Choosing moments to bound the energy of a seven-site cluster with 13 bonds in the Hubbard model

The seven sites have one orbital each, and the 13 bonds are 1–2–…–7, 2–4, 2–6, 2–7, 3–7, 4–6, 4–7 and 5–7. The Hamiltonian is H = −t Σ hᵢⱼ + U Σ nᵢ↑nᵢ↓, where hᵢⱼ = Σσ (c†ᵢσ cⱼσ + h.c.) hops along a bond. Here t = 1 and U = 12, so energies are in units of t.

E₀ is the lowest energy of this finite lattice model with eight electrons. Which of 10 families of constraints raise a lower bound on it most cheaply?

Bounds are rounded outwards (lower ones down, upper ones up), and in the table of candidates, shares between 1.5% and 2% are rounded down. Unless stated otherwise, gaps and percentages come from the printed numbers.

The one-electron levels are −4.161, −0.874, −0.242, 0.721, 1, 1.679 and 1.877, so eight free electrons close a shell below a gap of 0.279, at a total of −9.11. With the interaction, the best determinant found, with Sᶻ = 2, gives E₀ ≤ 7.7125, and a Lanczos vector of spin 1 over 1225 determinants gives E₀ ≤ 7.4532. Their difference, 0.2593, serves as the correlation energy.

A ground state makes the matrix ⟨A†B⟩ positive semidefinite for A, B in any list of operators, and has ⟨A†(Σnᵢ − 8)⟩ = 0, so the least ⟨H⟩ under these conditions is a lower bound. The first list has 1, cᵢσ, nᵢ, nᵢ↑nᵢ↓, cᵢ↑cᵢ↓, the spins Sᵢ and their adjoints. Averaging over spin rotations and the symmetry (4↔7) leaves 123 unknown moments, and the bound is 3.1546. No state has the optimal moments found. They make site 2 empty, single and double with probabilities p₀ = 0.000, p₁ = 1.000 and p₂ = 0.000, for which Cauchy–Schwarz limits √(⟨h₁₂⟩² + ⟨h₂₃⟩² + ⟨h₂₄⟩² + ⟨h₂₆⟩² + ⟨h₂₇⟩²) to √(8p₁)(√p₀ + √p₂) = 0.00, yet they have √(1.267² + 0.671² + 0.432² + 0.792² + 0.432²) = 1.75.

At site 3 the equations of motion are
  [c₃↑, H] = −c₂↑ − c₄↑ − c₇↑ + 12n₃↓c₃↑,
  [n₃↓c₃↑, H] = 12n₃↓c₃↑ − (n₃↓c₂↑ − S⁻₃c₂↓ + c†₂↓c₃↑c₃↓) − (n₃↓c₄↑ − S⁻₃c₄↓ + c†₄↓c₃↑c₃↓) − (n₃↓c₇↑ − S⁻₃c₇↓ + c†₇↓c₃↑c₃↓).
They suggest some of these 10 candidates, each taken together with adjoints, spin-rotated images and i ↔ j:
- Hubbard operators: nᵢ↓cᵢ↑ on the 7 sites
- bond hops: c†ᵢσ cⱼσ′ on the 13 bonds
- bond pairs: cᵢσ cⱼσ′ on the 13 bonds
- spin-dressed electrons: Sᶻᵢcⱼ↑ + S⁻ᵢcⱼ↓ on the 13 bonds
- pair-dressed holes: c†ⱼ↓cᵢ↑cᵢ↓ on the 13 bonds
- spin-3/2 operators: S⁺ᵢcⱼ↓ on the 13 bonds
- exchange operators: Sᵢ·Sⱼ on the 13 bonds
- distant spin dressings: Sᶻᵢcₖ↑ + S⁻ᵢcₖ↓ on the 7 pairs i, k two bonds apart
- distant pairs: cᵢσ cₖσ′ on the 7 pairs i, k two bonds apart
- two-site density matrices: ρ ⪰ 0 on the 13 bonds

Each round tries every candidate left. The table gives the share of the remaining gap that it closes, and in brackets the moments that it adds. Of those that close at least 2% and a third of the round's largest share, the best per added moment is kept. A row ends when its family is kept. We stop after six rounds. Figures for sets whose bounds aren't printed use unrounded values.

candidate | round 1 | round 2 | round 3 | round 4 | round 5 | round 6
Hubbard operators | 65% (47) | 70% (21)
bond hops | 66% (241) | 58% (224) | 1.7% (224) | 1% (166) | 1% (137) | 2% (87)
bond pairs | 32% (146) | 26% (129) | 0% (129) | 0% (104) | 0% (104) | 1.7% (46)
spin-dressed electrons | 0% (254) | 20% (228) | 53% (275)
pair-dressed holes | 27% (224) | 4% (207) | 1% (284) | 11% (389) | 10% (462)
spin-3/2 operators | 0% (231) | 4% (213) | 0.3% (213) | 3% (44) | 1% (4) | 2% (4)
exchange operators | 0% (111) | 4% (111) | 0.2% (111) | 0.1% (94) | 0.4% (73) | 0.5% (73)
distant spin dressings | 0% (123) | 8% (123) | 10% (149) | 9% (268)
distant pairs | 1.6% (69) | 22% (69) | 1% (57) | 0% (57) | 0% (48) | 0.2% (28)
two-site density matrices | 37% (26)

round | added | moments | largest block | seconds for the kept set | E₀ ≥ | gap/correlation energy
1 | two-site density matrices | 149 | 12 | 0.1 | 4.7439 | 1045%
2 | Hubbard operators | 170 | 12 | 0.1 | 6.6370 | 315%
3 | spin-dressed electrons | 445 | 29 | 0.3 | 7.0701 | 148%
4 | distant spin dressings | 713 | 41 | 0.7 | 7.1051 | 134%
5 | pair-dressed holes | 1175 | 58 | 1.6 | 7.1384 | 121%
6 | spin-3/2 operators | 1179 | 58 | 1.9 | 7.1460 | 118%

The distant pairs work together with the two-site density matrices: they raise the bound by 0.069 in round 1, but by 0.602 in round 2. Once the Hubbard operators are in, the gain from bond hops falls from 1.576 to 0.014. Leaving one family out of the final set multiplies its gap by 1.07 (two-site density matrices), 5.7 (Hubbard operators), 2.4 (spin-dressed electrons), 1.08 (distant spin dressings), 1.12 (pair-dressed holes) and 1.02 (spin-3/2 operators).

Here are some uncertified moments of the optima found, beside the symmetry-averaged trial state's. Some spin correlations are left out.

moment | round 1 | round 2 | round 6 | trial state
⟨n₁⟩ | 1.229 | 1.034 | 1.049 | 1.033
⟨n₂⟩ | 1.137 | 1.171 | 1.169 | 1.152
⟨n₃⟩ | 1.134 | 1.141 | 1.132 | 1.117
⟨n₄⟩ | 1.103 | 1.181 | 1.178 | 1.192
⟨n₅⟩ | 1.181 | 1.131 | 1.131 | 1.138
⟨n₁↑n₁↓⟩ | 0.235 | 0.044 | 0.057 | 0.042
⟨n₂↑n₂↓⟩ | 0.153 | 0.192 | 0.186 | 0.169
⟨n₃↑n₃↓⟩ | 0.145 | 0.154 | 0.139 | 0.123
⟨n₄↑n₄↓⟩ | 0.115 | 0.187 | 0.186 | 0.202
⟨n₅↑n₅↓⟩ | 0.193 | 0.144 | 0.138 | 0.142
⟨h₁₂⟩ | 0.816 | 0.682 | 0.625 | 0.634
⟨h₂₃⟩ | 0.649 | 0.540 | 0.457 | 0.317
⟨h₂₄⟩ | 0.578 | 0.402 | 0.377 | 0.381
⟨h₂₆⟩ | 0.764 | 0.592 | 0.470 | 0.366
⟨h₃₄⟩ | 0.727 | 0.538 | 0.432 | 0.411
⟨S₁·S₂⟩ | – | – | −0.440 | −0.518
⟨S₂·S₃⟩ | – | – | −0.054 | 0.025
⟨S₂·S₄⟩ | – | – | 0.050 | 0.075
⟨S₂·S₆⟩ | – | – | −0.035 | 0.013

The mean occupations per one-electron orbital, each rounded on its own, are:

level | round 1 | round 2 | round 6 | trial state
−4.161 | 1.968 | 1.963 | 1.901 | 1.893
−0.874 | 1.902 | 1.609 | 1.524 | 1.437
−0.242 | 1.845 | 1.376 | 1.316 | 1.298
0.721 | 1.084 | 0.985 | 0.957 | 0.966
1.000 | 1.021 | 1.048 | 1.004 | 1.000
1.679 | 0.116 | 0.554 | 0.692 | 0.705
1.877 | 0.064 | 0.466 | 0.606 | 0.701

With the multipliers checked in interval arithmetic, the families kept give 7.1460 ≤ E₀ ≤ 7.4532. For other values of U, here is the bracket with the first list and Hubbard operators, and the share of it that one more family closes.

U | −8 | −2 | 1 | 2 | 4 | 8 | 16
E₀ ≤ | −35.299 | −14.778 | −6.783 | −4.956 | −1.861 | 3.093 | 11.626
E₀ ≥ | −36.261 | −15.088 | −7.090 | −5.502 | −2.827 | 1.718 | 10.070
bond hops | 29% | 39% | 41% | 30% | 24% | 22% | 19%
bond pairs | 0% | 0% | 0% | 0% | 0% | 0% | 0%
spin-dressed electrons | 21% | 50% | 70% | 69% | 69% | 71% | 73%
pair-dressed holes | 30% | 31% | 21% | 12% | 9% | 6% | 2%
spin-3/2 operators | 0% | 0% | 0% | 0% | 0% | 0% | 0%
exchange operators | 0% | 0% | 0% | 0% | 0% | 0% | 0%
distant spin dressings | 2% | 10% | 18% | 9% | 9% | 11% | 10%
distant pairs | 0% | 0% | 0% | 0% | 0% | 0% | 0%
two-site density matrices | 29% | 22% | 31% | 30% | 27% | 36% | 53%